An off-centre donor in a parabolic dot

The confinement has ω_x = 0.25, ω_y = 0.25 and ω_z = 0.25. In effective atomic units and without spin, H = ½p² + 0.03125x² + 0.03125y² + 0.03125(z − 0.5)² − 1/r. Enclose E, the lowest level with L_z = m = 0, in the 3D continuum.

Bounds, including intermediate ones, are rounded outwards (lower ones down, upper ones up), and each ε up to which W ≥ 0 is proved is rounded down. Gaps and percentages come from the printed numbers.

Expanded, H = H₀ − 1/r with H₀ = ½p² + 0.03125ρ² + 0.03125z² − 0.03125z + 0.0078125, where ρ² = x² + y². Its transverse frequency is 0.25. Its spectrum in the sector starts at E₀ = 0.25 + 0.5·0.25 = 0.375.

Dropping the harmonic terms leaves the Coulomb level n = 1, so E ≥ −1/2. Giving 0.45p² to the attraction puts its level n = 1 at −0.5/0.9. Then H₀ − 0.45p² starts at 0.375·√0.1 ≥ 0.1185. Together, E ≥ −0.4371. From above, the trial function e^(−λr) with nℓ = 1s has ⟨H⟩ = 0.5λ² − λ + 0.0078125 + 0.09375/λ², and λ = 1.1 gives E ≤ −0.4097.

To prove E ≥ ε, show that H − ε has no negative eigenvalue. For a share t of the kinetic energy, write H − ε = [t(p² + λ²)/2 − 1/r] + W. The bracket is diagonal in the Sturmians, which are Coulomb functions with the common exponent λ and ⟨1/r⟩ = 1. Its entries are tλn − 1, with n = radial nodes + ℓ + 1, so only the first few are negative. If W ≥ 0, then W ≥ WP(PWP)⁻¹PW for any projector P (Aronszajn), and with P on a few Sturmians that leaves a finite matrix. For one function φ, with w = ⟨s, Wφ⟩ on each Sturmian s, the determinant changes sign, so that one negative eigenvalue is lifted, if ⟨φ, Wφ⟩ + Σw²/(tλn − 1) < 0. Sturmians left out of a table have w = 0.

Take t = 0.807, λ = 1.2 and ε = −0.4166. Then H₀ − 0.4035p² starts at 0.375·√0.193 ≥ 0.16474. That is at least ε + tλ²/2 = 0.16444, so W ≥ 0. For the single Sturmian φ with nℓ = 1s,
  Wφ = [0.2316/r − 0.2955875 + 0.03125ρ² + 0.03125z² − 0.03125z]φ.
The table has each operator's element between s and φ at λ = 1. By scaling, w is their sum with the weights −0.2955875/1.2 ≈ −0.24632, 0.03125/1.2³ ≈ 0.018084, 0.03125/1.2³ ≈ 0.018084 and −0.03125/1.2² ≈ −0.021701, plus 0.2316 for s = φ.
s (nℓ) | overlap | ρ² | z² | z | w | tλn − 1 | w²/(tλn − 1)
1s | 1 | 2 | 1 | 0 | 0.03953 | −0.0316 | −0.04945
2s | −√2/2 | −3√2 | −3√2/2 | 0 | 0.05909 | 0.9368 | 0.003727
2p | 0 | 0 | 0 | √2 | −0.03069 | 0.9368 | 0.001005
3s | 0 | 2√3 | √3 | 0 | 0.09397 | 1.9052 | 0.004635
3p | 0 | 0 | 0 | −√2/2 | 0.01534 | 1.9052 | 1.2e-4
3d | 0 | −√6 | √6 | 0 | 0 | 1.9052 | 0
4s | 0 | −1 | −1/2 | 0 | −0.02713 | 2.8736 | 2.6e-4
4d | 0 | 1 | −1 | 0 | 0 | 2.8736 | 0
The last column and ⟨φ, Wφ⟩ = 0.03953 add up to −1.7e-4 < 0. That lifts the bracket's only negative entry, so E ≥ −0.4166.

Now P takes all Sturmians with n ≤ N. The upper bound is Rayleigh–Ritz's in the same shells, with its own λ, and both are checked in interval arithmetic.
N | functions | λ | t | lower | upper | gap/binding | seconds, given λ
1 | 1 | 1.2 | 0.807 | −0.41647 | −0.4097 | 0.0086 | 0.01
2 | 3 | 1.6 | 0.5267 | −0.41620 | −0.4148 | 0.0018 | 0.01
3 | 6 | 1.3 | 0.725 | −0.415980 | −0.41578 | 2.5e-4 | 0.01
5 | 15 | 1.3 | 0.7249 | −0.4159655 | −0.4159576 | 1.0e-5 | 0.02
7 | 28 | 1.5 | 0.5845 | −0.41596426 | −0.41596380 | 5.8e-7 | 0.03
The binding energy obeys 0.79096380 ≤ E₀ − E ≤ 0.79096426, and relative gaps use its lower end. The earlier lower bounds fall short of the best upper one by 11% (free atom), 2.7% (shared kinetic energy) and 0.080% (one-function projection). For a host like ZnO (mass 0.27, permittivity 8) the energy unit is 115 meV, so this level lies about 91.0 meV below E₀.

Perturbation theory from −1/2 adds 13/128 at first order, and −0.03149 (ℓ = 0) and −0.002197 (ℓ = 1) at second order. Its total, −0.4321, is below the best lower bound by 2.0% of the binding energy.

At N = 3 and λ = 1.3, a small t leaves more Sturmians with tλn < 1, and a large t makes W ≥ 0 fail sooner:
t | 1/(tλ) | W ≥ 0 is proved up to ε = | lower
0.07 | 11.0 | 0.3024 | none found
0.2 | 3.85 | 0.1664 | −0.464
0.4 | 1.92 | −0.0476 | −0.4171
0.725 | 1.06 | −0.41598 | −0.415980
0.86 | 0.894 | −0.5864 | −0.587

The best Ritz function's moments (uncertified), with the first trial's in brackets, are ⟨1/r⟩ ≈ 1.11 (1.10), ⟨ρ²⟩ ≈ 1.44 (1.65), ⟨z²⟩ ≈ 0.729 (0.826) and ⟨z⟩ ≈ 0.0687 (0). The weights of ℓ = 0, 1 and 2 are 0.9983, 0.0016 and 2.5e-6.

Varying the offset, which leaves E₀ the same:
offset | binding at least | at most
0.05 | 0.79763 | 0.79764
0.3 | 0.79527 | 0.79528
0.5 | 0.79096 | 0.79097
0.65 | 0.78631 | 0.78632

The sector's lowest level of H + gz is concave in g, and its slope is the mean ⟨z⟩. So the chords between lower bounds at ±g and E ≤ −0.41596380 enclose that mean.
g | lower at g | lower at −g | mean ≥ | ≤
0.009 | −0.41543559 | −0.41667336 | 0.058 | 0.079
0.0009 | −0.41590328 | −0.41602716 | 0.0672 | 0.0704
0.00009 | −0.41595794 | −0.41597062 | 0.065 | 0.076